A Landau-level droplet of nine spin-polarized fermions at L = 49 with V₁, V₃ and V₅ repulsion: bounds from smaller clusters

Nine spin-polarized fermions in the plane are restricted to one Landau level, with orbitals of angular momentum 0, 1, 2, … and total angular momentum L = 49, which leaves 94 states. A pair of relative angular momentum m (odd) has the energy V_m = 1 at m = 1, 0.5 at m = 3, 0.25 at m = 5 and 0 beyond. Bound the least interaction energy E.

Bounds are rounded outwards (lower ones down, upper ones up), the certificate's constant down, and the first term of each S(x) up. Gaps come from the printed numbers.

The energy is Σ V_m n_m, where n_m ≥ 0 is the mean number of pairs with that m, so conditions on the n_m bound it from below. The m of the 36 pairs sum to 9/2 times the part of L that isn't in the centre of mass, so Σ m n_m ≤ 9·49/2 = 220.5, a mean m ≤ 49/8. The optimum, on the convex hull of V_m, is n₃ = 7.875 and n₇ = 28.125, with V₃ = 0.5 and V₇ = 0, so E ≥ 7.875·0.5 + 28.125·0 → 3.93.

The guiding-centre structure factor at wave number √x is a mean square. Averaged over directions, that says S(x) = 4.5 exp(x/2) + Σ n_m L_m(x) ≥ 0, with Laguerre's L_m. With the first term rounded up, that optimum has S(0.5) ≈ 5.78 + 7.875·(−0.146) + 28.125·(−0.518) ≈ −9.9. Imposing it at 19 points up to x = 5 gives 10.94, at n₁ ≈ 7.48, n₃ ≈ 6.95, n₇ ≈ 15.79, n₁₃ ≈ 2.55 and n₁₅ ≈ 3.23 (rounded afterwards). The rounded certificate is V_m ≥ 0.7329 − 0.0497 m + 0.665 L_m(0.5) + 0.0446 L_m(0.6) + 0.0112 L_m(4) for m = 1, 3, …, 49, so E ≥ 36·0.7329 − 0.0497·220.5 − 0.665·5.78 − 0.0446·6.08 − 0.0112·33.26 ≥ 10.93. The unrounded certificate, which isn't printed, proves the stronger 10.94.

Clusters give another bound. Let e_k(M) be the least energy of k particles with angular momentum M. Any k of the nine have the same energy per pair as the whole, and a mean internal M ≤ 49(k − 1)/8, so the lower convex hull of e_k over all M ≤ 49 bounds that energy. Only M near the mean are listed, but the hull also takes in the others, bounded by diagonalization or by the hull for k − 1.
k = 3, mean M ≤ 49/4: for M = 8 to 17, e₃ ≥ 1.3359, 0.9606, 0.9606, 0.812, 0.4657, 0.4657, 0.4657, 0.1751, 0.1751, 0.1751. The hull rests on M = 12 and 15, so E ≥ (36/3)·[(11/12)·0.4657 + (1/12)·0.1751] ≥ 5.29.
k = 4, mean M ≤ 147/8: for M = 14 to 23, e₄ ≥ 2.0823, 2.0823, 1.9613, 1.6733, 1.3793, 1.3793, 1.2981, 1.1663, 0.8864, 0.8864. The hull rests on M = 18 and 22, so E ≥ (36/6)·[(29/32)·1.3793 + (3/32)·0.8864] ≥ 7.99.
k = 5, mean M ≤ 49/2: for M = 20 to 29, e₅ ≥ 3.4863, 3.4863, 3.2824, 3.0497, 2.8697, 2.5892, 2.5892, 2.4544, 2.2826, 2.1732. The hull rests on M = 20 and 25, so E ≥ (36/10)·[(1/10)·3.4863 + (9/10)·2.5892] ≥ 9.64.

From above, the best single configuration, in the orbitals 1, 2, 3, 4, 5, 7, 8, 9, 10, has n₁, n₃, …, n₁₅ ≈ 8.70, 6.28, 5.20, 4.88, 3.94, 2.81, 1.84, 1.10 and, from all its unrounded n_m, E ≤ 13.14. Diagonalization gives 8.12, 6.06, 5.87, 5.06, 3.90, 2.82, 1.82, 1.00 and E ≤ 12.62.
bound | largest matrix | E ≥ | gap/12.62 | time
pairs | 1 | 3.93 | 69% | –
pairs and S(x) | 1 | 10.94 | 13% | 90 ms
k = 3 | 24 | 5.29 | 58% | 9 ms
k = 4 | 150 | 7.99 | 37% | 30 ms
k = 5 | 480 | 9.64 | 24% | 0.1 s

For L = 46 to 51, the best of these methods, rerun at each L (reaching k = 8, 8, 5, 5, 5 and 6, with clusters capped at 1,600 states), put E in [12.92, 13.52], [12.62, 13.37], [11.17, 12.99], [10.94, 12.62], [10.72, 12.32], [10.50, 12.10].